Ground-state phase diagram of the Ising model on the ABC-stacked kagome lattice

The infinite ABC-stacked kagome lattice has sites (3,0,0), (1,1,0), (0,1,1), repeated with periods (2,0,1), (0,2,−1) and (−2,2,1), with metric R² = x² + xy + y² + 4z². Each site has a spin σ = ±1, and H = Σ J σᵢσⱼ − Σ h σᵢ, counting each pair once, with couplings labelled by symmetry class.

class | R² | example | pairs per site
1 | 3 | (3,0,0) to (1,1,0) | 2
2 | 5 | (1,1,0) to (0,1,1) | 2
3′ | 8 | (0,3,0) to (0,1,1) | 1

Bound the ground-state energy per site, E₀, for all real J₁, J₂, J₃′ and h.

With spatial averages M = ⟨σ⟩ and C = ⟨σᵢσⱼ⟩, the energy per site is E = −hM + 2J₁C₁ + 2J₂C₂ + J₃′C₃′. An inequality that holds in every state of a small cluster can be averaged over all the cluster's symmetry images. That makes it a linear constraint on these moments in any configuration, periodic or not. Below, a, b, c, … are the values on a cluster's sites, in order, and brackets give the classes of their pairs. A star marks the image under reversal of all spins.

On the pair a (0,3,0), b (0,1,1) [in class 3′], L₁ = ⟨(1−a)(1−b)⟩ = 1 − 2M + C₃′ ≥ 0.
On (1,1,0), (0,1,1) [in class 2], L₂ = ⟨(1−a)(1−b)⟩ = 1 − 2M + C₂ ≥ 0.
On (3,0,0), (1,1,0) [in class 1], L₃ = ⟨(1−a)(1−b)⟩ = 1 − 2M + C₁ ≥ 0.
On the right triangle a (1,1,0), b (0,3,0), c (0,1,1) [ab in class 1; ac in 2; bc in 3′], ⟨(b+c−a)²⟩ = 3 − 2C₁ − 2C₂ + 2C₃′ ≥ 1, as the sum is odd, so L₄ = 1 − C₁ − C₂ + C₃′ ≥ 0.
On the sites of L₄, (a−b+c)² ≥ 1 gives L₅ = 1 − C₁ + C₂ − C₃′ ≥ 0.
On (1,1,0), (0,1,1), (1,2,1) [bc in 1; ab, ac in 2], (b+c−a)² ≥ 1 gives L₆ = 1 + C₁ − 2C₂ ≥ 0.
On the sites of L₆, (a+b+c)² ≥ 1 gives L₇ = 1 + C₁ + 2C₂ ≥ 0.
On (2,−1,0), (3,0,0), (1,1,0) [all pairs in class 1], (a+b+c)² ≥ 1 gives L₈ = 1 + 3C₁ ≥ 0.
On a (1,1,0), b (−1,2,0), c (0,3,0), d (0,1,1), e (1,2,1) [ab, ac, bc, de in 1; ad, ae, bd, ce in 2; be, cd in 3′], ⟨(a+b+c−d−e)²⟩ = 5 + 8C₁ − 8C₂ − 4C₃′ ≥ 1, so L₉ = 1 + 2C₁ − 2C₂ − C₃′ ≥ 0.
On the octahedron a (1,1,0), b (−1,2,0), c (0,3,0), d (0,1,1), e (1,2,1), f (−1,3,1) [ab, ac, bc, de, df, ef in 1; ad, ae, bd, bf, ce, cf in 2; af, be, cd in 3′], ⟨(a+b+c+d+e+f−1)²⟩ = 7 − 12M + 12C₁ + 12C₂ + 6C₃′ ≥ 1, so L₁₀ = 1 − 2M + 2C₁ + 2C₂ + C₃′ ≥ 0.
On the sites of L₁₀, ⟨(a+b+c+d+e+f−3)²⟩ = 15 − 36M + 12C₁ + 12C₂ + 6C₃′ ≥ 1, so L₁₁ = 7 − 18M + 6C₁ + 6C₂ + 3C₃′ ≥ 0.

These and their starred images enclose a polytope with 13 vertices, listed here up to reversal. As E is linear, its least value at a vertex bounds E₀ from below.

vertex | k with Lₖ = 0 | M | C₁ | C₂ | C₃′ | E
I | 1, 2, 3, 4, 5, 6, 9 | 1 | 1 | 1 | 1 | 2J₁ + 2J₂ + J₃′ − h
II | 2, 3, 5, 7, 8, 9, 10, 11 | 1/3 | −1/3 | −1/3 | 1 | (3J₃′ − 2J₁ − 2J₂ − h)/3
III | 1, 2, 3, 11 | 2/3 | 1/3 | 1/3 | 1/3 | (2J₁ + 2J₂ + J₃′ − 2h)/3
IV | 1, 2, 10, 11 | 1/3 | 1/3 | −1/3 | −1/3 | (2J₁ − 2J₂ − J₃′ − h)/3
V | 1, 3, 6, 8, 9, 10, 11 | 1/3 | −1/3 | 1/3 | −1/3 | (2J₂ − 2J₁ − J₃′ − h)/3
VI | 1, 1*, 2, 2*, 4, 5, 7, 10, 10* | 0 | 1 | −1 | −1 | 2J₁ − 2J₂ − J₃′
VII | 1, 1*, 4, 6, 8, 10, 10* | 0 | −1/3 | 1/3 | −1 | (2J₂ − 2J₁ − 3J₃′)/3
VIII | 7, 8, 10, 10* | 0 | −1/3 | −1/3 | 1/3 | (J₃′ − 2J₁ − 2J₂)/3

Periodic structures realize these:
I: σ = +1 everywhere.
II: σ = −1 only where y ≡ 0 mod 2 (3-site cell).
III: σ = −1 only at (1,1,0), with periods (2,2,0), (−2,4,0), (0,2,2) (6-site cell).
IV: σ = −1 only at (1,1,0), (0,3,0), with periods (2,2,0), (−2,4,0), (0,2,2) (6-site cell).
V: σ = −1 only at (1,1,0), (1,2,1), with periods (2,2,0), (−2,4,0), (0,2,2) (6-site cell).
VI: σ = −1 only where z ≡ 0 mod 2 (6-site cell).
VII: σ = −1 only where x + y + z ≡ 0 mod 2 (6-site cell).
VIII: σ = −1 only at (1,1,0), (0,3,0), (0,1,1), with periods (2,2,0), (−2,4,0), (0,2,2) (6-site cell).

As all 13 are realized, the bound is always exact. A realized vertex is a ground state wherever no adjacent vertex (in brackets) is lower, for example:
VI: 4J₂ + 2J₃′ ≥ h (I), 4J₂ + 2J₃′ + h ≥ 0 (I*), 4J₂ + 6J₃′ ≥ 8J₁ + h (II), 4J₂ + 6J₃′ + h ≥ 8J₁ (II*), 4J₂ + 2J₃′ ≥ 4J₁ + h (IV), 4J₂ + 2J₃′ + h ≥ 4J₁ (IV*), J₂ ≥ J₁ (VII), J₂ + J₃′ ≥ 2J₁ (VIII).
VII: 8J₁ + 4J₂ + 6J₃′ ≥ 3h (I), 8J₁ + 4J₂ + 6J₃′ + 3h ≥ 0 (I*), 2J₃′ ≥ h (V), 2J₃′ + h ≥ 0 (V*), J₁ ≥ J₂ (VI), J₃′ ≥ J₂ (VIII).
VIII: 2J₃′ ≥ h (II), 2J₃′ + h ≥ 0 (II*), 2J₁ ≥ J₂ + J₃′ (VI), J₂ ≥ J₃′ (VII).

The last table starts from the box in which each moment has its own range, and admits the Lₖ by cluster size. It counts the region's vertices and those that a structure realizes. The searches whose results were kept took 0.02 s, with candidate clusters and inequalities already listed.

inequalities | vertices | realized | relative volume
none | 16 | 2 | 15.2
up to 2 sites | 9 | 3 | 3.80
up to 3 sites | 13 | 8 | 1.31
up to 5 sites | 11 | 8 | 1.13
up to 6 sites | 13 | 13 | 1.00